A ladder of bounds on the lowest ¹Σ⁺, ³Σ⁺ and ³Π levels of LiHe₂H⁶⁺ (line with spacings R, 3R/2 and R, R = 1.25 bohr)

Two electrons move in the continuum around fixed nuclei: He(1), He(2), Li and H lie on a line in that order, with spacings R, 3R/2 and R, where R = 1.25. In atomic units Ĥ = h₁ + h₂ + 1/r₁₂, with h = −∇²/2 − 2/r_He(1) − 2/r_He(2) − 3/r_Li − 1/r_H. Energies omit the nuclear repulsion, 3/1.25 + 4/1.25 + 6/1.875 + 2/3.125 + 6/3.125 + 2/4.375 ≈ 11.817. The point group is C∞v, of whose rotations about the z axis only multiples of 45° are used to sort the states. In each of the sectors ¹Σ⁺ (totally symmetric), ³Σ⁺ and ³Π (transforming like x), the levels are E₀ ≤ E₁ ≤ …, with each multiplet counted once. Enclose E₀.

Bounds are rounded outwards (lower ones and ρ down, upper ones up). Percentage gaps come from the printed numbers.

The simplest bound unites the centres. With the hydrogen-like g_A = −∇²/2 − 8/r_A, h = (1/4)g_He(1) + (1/4)g_He(2) + (3/8)g_Li + (1/8)g_H, so dropping the repulsion and filling each g's shells gives at least −64 for singlets (1s²) and −40 for triplets (1s 2s). The states of h below −2.07 are counted by the eigenvalues above 1 of its Birman–Schwinger kernel. Expanding that in 1540 Sturmians, with a bound on the rest, shows that eigenvalue number 16 is at most 0.964, so there are only 15: 7×σ + 3×π + δ. Gaussian orbitals |i⟩ approximate those, and 3×π + 6×σ more allow for correlation. Bounds on their residuals prove h ≥ Σ eᵢ|i⟩⟨i| − 2.07(1 − P), where P projects on all 27. These are the main ones used below, with their radius about the centre of charge, their mean inverse distance from each kind of centre (which shows where they sit) and their e:

orbital | √⟨r²⟩ | ⟨1/r_He(1)⟩ | ⟨1/r_He(2)⟩ | ⟨1/r_Li⟩ | ⟨1/r_H⟩ | e
1σ | 1.23 | 0.32 | 0.55 | 2.98 | 0.80 | −7.016
2σ | 1.34 | 1.11 | 1.89 | 0.52 | 0.31 | −5.595
3σ | 1.85 | 1.69 | 1.05 | 0.49 | 0.31 | −4.347
4σ | 2.19 | 0.37 | 0.52 | 0.92 | 1.32 | −3.481
1π | 1.6 | 0.42 | 0.65 | 0.76 | 0.48 | −3.383
5σ | 1.8 | 0.48 | 0.80 | 0.87 | 0.47 | −3.050
2π | 2.0 | 0.58 | 0.66 | 0.60 | 0.43 | −2.881
3π | 2.5 | 0.51 | 0.50 | 0.48 | 0.44 | −2.152

¹Σ⁺ has 13·14/2 (σ⊗σ) + 6·7/2 (π⊗π) + 1·2/2 (δ⊗δ) = 113 configurations. ³Σ⁺ has 13·12/2 (σ⊗σ) + 6·5/2 (π⊗π) = 93 configurations. ³Π has 13·6 (σ⊗π) + 6·1 (π⊗δ) = 84 configurations. Without repulsion a configuration has its bare energy, the sum of its e. A state with an electron outside P is only known to lie above −7.016 − 2.07 = −9.086, a ceiling on every bound from these orbitals. Bazley's projection restores part of the repulsion: by Cauchy–Schwarz, 1/r₁₂ is at least the operator that is (Q r₁₂ Q)⁻¹ on a set Q of configurations and 0 elsewhere, so that replacement lowers every level.

Alone in Q, a configuration is lifted by 1/⟨r₁₂⟩, which is less than its true ⟨1/r₁₂⟩, while the others stay at their bare energies. The lowest few are:

sector | configuration | bare | ⟨r₁₂⟩ | bare + 1/⟨r₁₂⟩ | ⟨1/r₁₂⟩
¹Σ⁺ | (1σ)² | −7.016 − 7.016 = −14.032 | 0.7410 | −12.68 | 1.86
¹Σ⁺ | 1σ 2σ | −7.016 − 5.595 = −12.611 | 2.224 | −12.16 | 0.528
¹Σ⁺ | 1σ 3σ | −7.016 − 4.347 = −11.363 | 2.620 | −10.98 | 0.502
¹Σ⁺ | (2σ)² | −5.595 − 5.595 = −11.190 | 1.112 | −10.29 | 1.22
³Σ⁺ | 1σ 2σ | −7.016 − 5.595 = −12.611 | 2.262 | −12.17 | 0.487
³Σ⁺ | 1σ 3σ | −7.016 − 4.347 = −11.363 | 2.653 | −10.99 | 0.455
³Σ⁺ | 1σ 4σ | −7.016 − 3.481 = −10.497 | 1.574 | −9.86 | 0.767
³Σ⁺ | 1σ 5σ | −7.016 − 3.050 = −10.066 | 1.913 | −9.54 | 0.633
³Π | 1σ 1π | −7.016 − 3.383 = −10.399 | 1.758 | −9.83 | 0.686
³Π | 1σ 2π | −7.016 − 2.881 = −9.897 | 2.293 | −9.46 | 0.548
³Π | 1σ 3π | −7.016 − 2.152 = −9.168 | 2.657 | −8.79 | 0.470
³Π | 2σ 1π | −5.595 − 3.383 = −8.978 | 2.137 | −8.51 | 0.549

With Q made of all configurations of the lowest orbitals (19 s in all), each sector's first two levels are bounded as follows:

orbitals | size of Q in ¹Σ⁺ | E₀ ≥ | E₁ ≥ | size of Q in ³Σ⁺ | E₀ ≥ | E₁ ≥ | size of Q in ³Π | E₀ ≥ | E₁ ≥
1 | 1 | −12.683 | −12.611 | 0 | −12.611 | −11.363 | 0 | −10.399 | −9.897
2 | 3 | −12.681 | −12.140 | 1 | −12.169 | −11.363 | 0 | −10.399 | −9.897
3 | 6 | −12.677 | −12.118 | 3 | −12.153 | −10.960 | 0 | −10.399 | −9.897
4 | 10 | −12.662 | −12.115 | 6 | −12.149 | −10.951 | 0 | −10.399 | −9.897
7 | 16 | −12.627 | −12.111 | 10 | −12.149 | −10.944 | 5 | −9.897 | −9.827
15 | 35 | −12.617 | −12.104 | 24 | −12.145 | −10.933 | 24 | −9.824 | −9.386
21 | 61 | −12.566 | −12.097 | 46 | −12.143 | −10.930 | 50 | −9.808 | −9.357
27 | 113 | −12.509 | −12.082 | 93 | −12.140 | −10.923 | 84 | −9.804 | −9.351

For a normalized ψ of K symmetrized correlated Gaussians, λ = ⟨Ĥ⟩ is an upper bound and r = (Ĥ − λ)ψ is the residual. If λ < ρ ≤ E₁, then (Ĥ − E₀)(Ĥ − ρ) ≥ 0, which gives Temple's E₀ ≥ λ − ‖r‖²/(ρ − λ). Even with half its kinetic energy, h is certified to stay above −14. So with T the electrons' kinetic energy and any s > 0, Ĥ + c ≥ (T + s)/2 for c = 28 + s/2. Dividing the product by Ĥ + c discounts the residual's short wavelengths, and gives the weighted bound E₀ ≥ λ − μ(ρ + c)/(ρ − λ) for a certified μ ≥ 2⟨r|(T + s)⁻¹|r⟩. Both norms are rounded up far enough to cover the rounding of λ.

¹Σ⁺ has ρ = −12.082, s = 5 and c = 30.5:

K | λ | ‖r‖² | μ | Temple's bound | weighted bound | seconds
4 | −12.235 | 25.3 | 0.185 | −177.6 | −34.506 | 0.1
8 | −12.321 | 18.1 | 0.0966 | −88.1 | −19.766 | 0.3
16 | −12.366 | 13.0 | 0.0453 | −58.2 | −15.304 | 0.5
32 | −12.386 | 7.75 | 0.0109 | −37.9 | −13.047 | 1.2
64 | −12.3908 | 3.44 | 0.00141 | −23.6 | −12.4749 | 3.1
128 | −12.39134 | 1.39 | 0.000155 | −16.89 | −12.40057 | 11
256 | −12.391396 | 0.513 | 1.38×10⁻⁵ | −14.05 | −12.392218 | 43

In the last row ρ − λ = 0.309396, so the weighted bound subtracts 1.38×10⁻⁵·18.418/0.309396 ≤ 0.000822.

³Σ⁺ has ρ = −10.923, s = 5 and c = 30.5:

K | λ | ‖r‖² | μ | Temple's bound | weighted bound | seconds
4 | −11.892 | 21.5 | 0.259 | −34.1 | −17.125 | 0.2
8 | −12.060 | 20.2 | 0.151 | −29.9 | −14.660 | 0.4
16 | −12.117 | 11.5 | 0.0350 | −21.75 | −12.691 | 1.0
32 | −12.1315 | 5.96 | 0.00657 | −17.07 | −12.2380 | 2.3
64 | −12.1340 | 2.58 | 0.000955 | −14.27 | −12.1495 | 5.7
128 | −12.13441 | 0.832 | 8.55×10⁻⁵ | −12.822 | −12.13580 | 15
256 | −12.134443 | 0.373 | 8.60×10⁻⁶ | −12.443 | −12.134582 | 47

In the last row ρ − λ = 1.211443, so the weighted bound subtracts 8.60×10⁻⁶·19.577/1.211443 ≤ 0.000139.

³Π has ρ = −9.351, s = 10 and c = 33 (its Gaussians also reach ³Φ, which Bazley's bound puts above −9.086):

K | λ | ‖r‖² | μ | Temple's bound | weighted bound | seconds
4 | −9.665 | 16.5 | 0.106 | −62.3 | −17.649 | 0.3
8 | −9.745 | 12.6 | 0.0574 | −41.8 | −13.191 | 0.7
16 | −9.781 | 7.82 | 0.0171 | −28.0 | −10.722 | 1.7
32 | −9.791 | 4.11 | 0.00414 | −19.14 | −10.014 | 3.6
64 | −9.7930 | 2.51 | 0.000848 | −15.48 | −9.8384 | 7.4
128 | −9.79335 | 0.932 | 0.000179 | −11.91 | −9.80292 | 22
256 | −9.79341 | 0.461 | 4.35×10⁻⁵ | −10.84 | −9.79574 | 72

In the last row ρ − λ = 0.44241, so the weighted bound subtracts 4.35×10⁻⁵·23.649/0.44241 ≤ 0.00233.

Here are the lower bounds together. In brackets is each one's gap to the best upper bound, relative to the ionization energy (the ion's ground energy, from a separate trial function, less this level's upper bound: −7.015 + 12.391 = 5.376 for ¹Σ⁺, −7.015 + 12.134 = 5.119 for ³Σ⁺, −7.015 + 9.793 = 2.778 for ³Π).

method | ¹Σ⁺ | ³Σ⁺ | ³Π
united centres | −64 (960%) | −40 (544%) | −40 (1087%)
bare | −14.032 (31%) | −12.611 (9.3%) | −10.399 (22%)
Bazley, one configuration | −12.683 (5.4%) | −12.169 (0.68%) | −9.897 (3.7%)
Bazley, 27 orbitals | −12.509 (2.2%) | −12.140 (0.11%) | −9.804 (0.38%)
Temple | −14.05 (31%) | −12.443 (6.0%) | −10.84 (38%)
weighted | −12.392218 (0.015%) | −12.134582 (0.0027%) | −9.79574 (0.084%)
E₀ ∈ | [−12.392218, −12.391396] | [−12.134582, −12.134443] | [−9.79574, −9.79341]

³Σ⁺ − ¹Σ⁺ is in [0.256814, 0.257775], and the first row whose bound on ³Σ⁺ proves that order is "Bazley, one configuration". ³Π − ¹Σ⁺ is in [2.595656, 2.598808], and the first row whose bound on ³Π proves that order is "bare". Adding at least 11.817 for the centres puts ¹Σ⁺ above −0.576, at least 6.646 above separated ground-state Li⁺ + He²⁺ + He²⁺ + H⁺ (at most −(3 − 5/16)² ≤ −7.222, by a screened 1s² trial function). Adding at least 11.817 for the centres puts ³Σ⁺ above −0.318, at least 6.182 above separated ground-state Li²⁺ + He⁺ + He²⁺ + H⁺ (−9/2 − 2 = −6.5). The lowest triplet is ³Σ⁺, as the same methods give ³Π ≥ −9.79574 and at least −9.086 in every other sector. The last trial functions have these means, which are not bounds (Σ runs over the electrons, and equivalent centres are averaged):

state | kinetic energy | r₁₂ | 1/r₁₂ | Σ1/r_He(1) | Σ1/r_He(2) | Σ1/r_Li | Σ1/r_H
¹Σ⁺ | 6.831 | 1.22 | 1.264 | 0.828 | 1.468 | 4.813 | 1.454
³Σ⁺ | 6.669 | 2.38 | 0.460 | 1.547 | 2.334 | 3.466 | 1.102
³Π | 5.697 | 2.23 | 0.526 | 0.868 | 1.278 | 3.520 | 1.165